Ising chain, with J₁, J₃, K, L and h

An infinite chain has spins σ = ±1. The energy is the sum over i of w = J₁σᵢ₋₁σᵢ + J₃σᵢ₋₃σᵢ + Kσᵢ₋₄σᵢ₋₂σᵢ + Lσᵢ₋₄σᵢ₋₃σᵢ₋₁σᵢ − hσᵢ. Bound the least energy per site, E₀, over all sequences, for (J₁, J₃, K, L, h) = (1, 3, 1, 2, 1) and (−5, 7, 7, 6, 6).

A sequence is a walk v → v′ on 16 states, the last four symbols, and w(x) is the cost of appending x. For any function u, u(v′) − u(v) telescopes, so E₀ ≥ min [w + u(v′) − u(v)] over all steps. Any cycle's mean cost is an upper bound, and the best u reaches the minimum mean cycle.

For (1, 3, 1, 2, 1), no step is cheaper than appending + to −−+−, so E₀ ≥ −1 − 3 − 1 − 2 − 1 = −8. Howard's policy iteration chooses one step p from each state, at first the cheapest. It keeps the best cycle, reroutes the states that miss it, and solves u(v) = w − (cycle mean) + u(v′) along p. The next round takes the steps of least w + u(v′). The table gives each round's p, after rerouting, and its u.

v | w(+) | w(−) | p₁ | u₁ | p₂ | u₂ | p₃ | u₃
++++ | 6 | −6 | − | −4 | − | 0 | − | 0
+++− | 0 | 0 | + | 0 | − | 10/3 | − | 10/3
++−+ | 4 | −4 | − | −2 | − | 16/3 | − | 4
++−− | −2 | 2 | + | −6 | + | 2/3 | + | 2/3
+−++ | −4 | 4 | + | −4 | + | 4/3 | + | 4/3
+−+− | −2 | 2 | + | 0 | + | 20/3 | − | 16/3
+−−+ | −6 | 6 | + | −6 | + | 0 | + | 0
+−−− | −4 | 4 | + | −2 | + | 2 | + | 2
−+++ | 0 | 0 | + | −2 | + | 8/3 | + | 8/3
−++− | 2 | −2 | − | −6 | − | 4/3 | − | 4/3
−+−+ | 2 | −2 | − | 0 | + | 6 | + | 6
−+−− | 4 | −4 | − | −4 | − | 2/3 | − | 2/3
−−++ | −2 | 2 | + | −2 | + | 10/3 | + | 10/3
−−+− | −8 | 8 | + | −6 | + | 2/3 | + | 2/3
−−−+ | 0 | 0 | + | 0 | − | 10/3 | − | 10/3
−−−− | −6 | 6 | + | −4 | + | 0 | + | 0

Gaps are relative to the full range of the energy per site, from the minimum to the maximum mean cycle, 26/3.
Round 1: repeating (+−) gives E₀ ≤ −2. A worst step, +++− → ++−−, gives E₀ ≥ −6, a gap of 46%.
Round 2: repeating (−−++++) gives E₀ ≤ −8/3. The worst step, +−+− → −+−−, gives E₀ ≥ 2 + 2/3 − 20/3 = −4, a gap of 15%.
Round 3: repeating (−−++++) gives E₀ ≤ −8/3. Take u = u₃. Then no excess Δ = w + u(v′) − u(v) + 8/3 is negative:

v | u | Δ(+) | Δ(−)
++++ | 0 | 26/3 | 0
+++− | 10/3 | 10/3 | 0
++−+ | 4 | 4 | 0
++−− | 2/3 | 0 | 6
+−++ | 4/3 | 0 | 20/3
+−+− | 16/3 | 4/3 | 0
+−−+ | 0 | 0 | 28/3
+−−− | 2 | 0 | 14/3
−+++ | 8/3 | 0 | 10/3
−++− | 4/3 | 22/3 | 0
−+−+ | 6 | 0 | 0
−+−− | 2/3 | 6 | 0
−−++ | 10/3 | 0 | 8/3
−−+− | 2/3 | 0 | 32/3
−−−+ | 10/3 | 8/3 | 0
−−−− | 0 | 0 | 26/3

Δ vanishes along ++−− → +−−+ → −−++ → −+++ → ++++ → +++− → ++−−, which repeats (++++−−), so E₀ = (J₁ − J₃ − 3K − L − h)/3 = −8/3. The only other such cycle, (+−+−−−), shares no state with it, so there is no residual entropy. Now vary J₃ alone. As E₀ is concave, certificates at the crossings and limits (not shown) prove the whole table.

a ground state | E₀ | range
(++−) | (1 + 3J₃)/3 | J₃ ≤ −8/3
(++++−) | (J₃ − 9)/5 | −8/3 ≤ J₃ ≤ −1
(++++−+−−−+−) | (−23 − J₃)/11 | −1 ≤ J₃ ≤ 7/4
(++++−−) | (−5 − J₃)/3 | 7/4 ≤ J₃ ≤ 4
(+−) | 1 − J₃ | J₃ ≥ 4

For (−5, 7, 7, 6, 6), no step is cheaper than appending + to +−−+, so E₀ ≥ −5 − 7 − 7 − 6 − 6 = −31.

v | w(+) | w(−) | p₁ | u₁
++++ | 9 | −9 | − | 0
+++− | 7 | −7 | − | −6
++−+ | −5 | 5 | + | 6
++−− | −7 | 7 | + | −14
+−++ | −17 | 17 | + | −4
+−+− | 5 | −5 | − | 16
+−−+ | −31 | 31 | + | −22
+−−− | −9 | 9 | + | 10
−+++ | −17 | 17 | + | −2
−++− | 5 | −5 | − | −4
−+−+ | −3 | 3 | + | 8
−+−− | 19 | −19 | − | 6
−−++ | −19 | 19 | + | −6
−−+− | −21 | 21 | + | 2
−−−+ | −5 | 5 | + | 4
−−−− | −7 | 7 | + | 12

Round 1: repeating (−−++++) gives E₀ ≤ −15. Take u = u₁. Then no excess Δ = w + u(v′) − u(v) + 15 is negative:

v | u | Δ(+) | Δ(−)
++++ | 0 | 24 | 0
+++− | −6 | 34 | 0
++−+ | 6 | 0 | 30
++−− | −14 | 0 | 46
+−++ | −4 | 0 | 32
+−+− | 16 | 12 | 0
+−−+ | −22 | 0 | 70
+−−− | 10 | 0 | 26
−+++ | −2 | 0 | 28
−++− | −4 | 30 | 0
−+−+ | 8 | 0 | 26
−+−− | 6 | 6 | 0
−−++ | −6 | 0 | 36
−−+− | 2 | 0 | 40
−−−+ | 4 | 0 | 18
−−−− | 12 | 0 | 22

Δ vanishes along ++−− → +−−+ → −−++ → −+++ → ++++ → +++− → ++−−, which repeats (++++−−), so E₀ = (J₁ − J₃ − 3K − L − h)/3 = −15. No other cycle ties. A cheapest fault, …(++++−−) +++++−− (++++−−)…, pays 24 on ++++ → ++++. Now vary J₃ alone.

a ground state | E₀ | range
(++−) | (3J₃ − 4)/3 | J₃ ≤ −31/3
(++++−) | (J₃ − 48)/5 | −31/3 ≤ J₃ ≤ −23/4
(++++−−) | (−38 − J₃)/3 | −23/4 ≤ J₃ ≤ 97/4
(++++−−−) | (−24 − 5J₃)/7 | 97/4 ≤ J₃ ≤ 163/6
(+++−−−) | (13 − 3J₃)/3 | J₃ ≥ 163/6